Ground state of a quantum graph with one independent loop and eleven Dirichlet ends

The wires are AB, AC, CD, DE, DF, DG, EH, FH, GI, GJ, AO, BO, BO, CO, EO, FO, HO, IO, IO, JO, JO of length 1. On each, the Hamiltonian is −d²/dx². At an end marked O, ψ = 0. At the vertices A to J, ψ is continuous and its outgoing slopes add up to zero. Bound the lowest level λ₁.

Bounds are rounded outwards (lower ones down, upper ones up), and the tabulated energies are rounded up. Gaps come from the printed bounds.

The total length is 21, and every point has two routes to O that share no wire, so rearrangement onto an interval gives λ₁ ≥ π²/441 ≥ 0.0223.

The torsion function w solves −w″ = 1. Its vertex values, named after the vertices, obey Σ(own − neighbour's)/ℓ = Σℓ/2, summed over a vertex's wires, of lengths ℓ:

6A − 2B − 2C = 3
−2A + 6B = 3
−2A + 6C − 2D = 3
−C + 4D − E − F − G = 2
−2D + 6E − 2H = 3
−2D + 6F − 2H = 3
−2D + 6G − 2I − 2J = 3
−2E − 2F + 6H = 3
−2G + 6I = 3
−2G + 6J = 3

So (A, B, C, D, E, F, G, H, I, J) = (972, 667, 1220, 1659, 1299, 1299, 1446, 1209, 825, 825)/686.

wire | ℓ | w, with x from the first end | maximum | ∫w | ∫w²
AB | 1 | 486/343 + 19x/343 − x²/2 | 1.418 at x = 19/343 | 1.2779 | 1.651
AC | 1 | 486/343 + 591x/686 − x²/2 | 1.788 at x = 591/686 | 1.6810 | 2.838
CD | 1 | 610/343 + 391x/343 − x²/2 | 2.418 at D | 2.1817 | 4.795
DE | 1 | 237/98 − 17x/686 − x²/2 | 2.418 at D | 2.2393 | 5.039
DF | 1 | 237/98 − 17x/686 − x²/2 | 2.418 at D | 2.2393 | 5.039
DG | 1 | 237/98 + 65x/343 − x²/2 | 2.4363 at x = 65/343 | 2.3465 | 5.515
EH | 1 | 1299/686 + 253x/686 − x²/2 | 1.962 at x = 253/686 | 1.9113 | 3.656
FH | 1 | 1299/686 + 253x/686 − x²/2 | 1.962 at x = 253/686 | 1.9113 | 3.656
GI | 1 | 723/343 − 139x/343 − x²/2 | 2.108 at G | 1.7386 | 3.092
GJ | 1 | 723/343 − 139x/343 − x²/2 | 2.108 at G | 1.7386 | 3.092
AO | 1 | 486/343 − 629x/686 − x²/2 | 1.417 at A | 0.7918 | 0.796
BO | 1 | 667/686 − 162x/343 − x²/2 | 0.9723 at B | 0.5695 | 0.404
BO | 1 | 667/686 − 162x/343 − x²/2 | 0.9723 at B | 0.5695 | 0.404
CO | 1 | 610/343 − 877x/686 − x²/2 | 1.778 at C | 0.9725 | 1.211
EO | 1 | 1299/686 − 478x/343 − x²/2 | 1.894 at E | 1.0301 | 1.361
FO | 1 | 1299/686 − 478x/343 − x²/2 | 1.894 at F | 1.0301 | 1.361
HO | 1 | 1209/686 − 433x/343 − x²/2 | 1.762 at H | 0.9645 | 1.191
IO | 1 | 825/686 − 241x/343 − x²/2 | 1.203 at I | 0.6846 | 0.591
IO | 1 | 825/686 − 241x/343 − x²/2 | 1.203 at I | 0.6846 | 0.591
JO | 1 | 825/686 − 241x/343 − x²/2 | 1.203 at J | 0.6846 | 0.591
JO | 1 | 825/686 − 241x/343 − x²/2 | 1.203 at J | 0.6846 | 0.591

For a positive function, the least value of −w″/w is a lower bound (Barta), so λ₁ ≥ 1/max w ≥ 0.4104. As a trial state, w gives λ₁ ≤ ∫w/∫w² ≈ 27.932/47.465, at most 0.5885.

Grounding one more vertex (ψ = 0 there) gives a lowest level of at most λ₂. The new torsion function peaks at 2.266 for A, 2.390 for B, 1.922 for C, 1.112 for D, 1.855 for E, 1.855 for F, 1.740 for G, 2.057 for H, 2.233 for I and 2.233 for J. With D grounded it has A = 15/14, B = 6/7, C = 6/7, E = 6/7, F = 6/7, G = 15/14, H = 15/14, I = 6/7, J = 6/7 and peaks on AB, on AC, on EH, on FH, on GI and on GJ, so Barta gives λ₂ ≥ 0.899.

The energy of w is 27.932/47.465 ≈ 0.58848, and its variance is 21/47.465 − 0.58848² ≈ 0.09612. Temple's bound is 0.58848 − 0.09612/(0.899 − 0.58848), so λ₁ ≥ 0.2789, no better than Barta's 0.4104. Each further step solves −v″ = w and replaces w by v. The table gives its energy and variance, and Temple's bound both with λ₂ ≥ 0.899 and with λ₂ ≥ 1.16, which an exact count of levels proves.

step | upper | variance | lower, with 0.899 | with 1.16 | smaller gap/upper | time so far
1 | 0.58848 | 0.09612 | 0.2789 | 0.4202 | 29% | <1 ms
2 | 0.5616 | 0.003294 | 0.5518 | 0.5560 | 1.0% | 3 ms
3 | 0.558674 | 0.000465 | 0.55730 | 0.55790 | 0.14% | 5 ms
4 | 0.558156 | 9.0×10⁻⁵ | 0.55789 | 0.55800 | 0.028% | 8 ms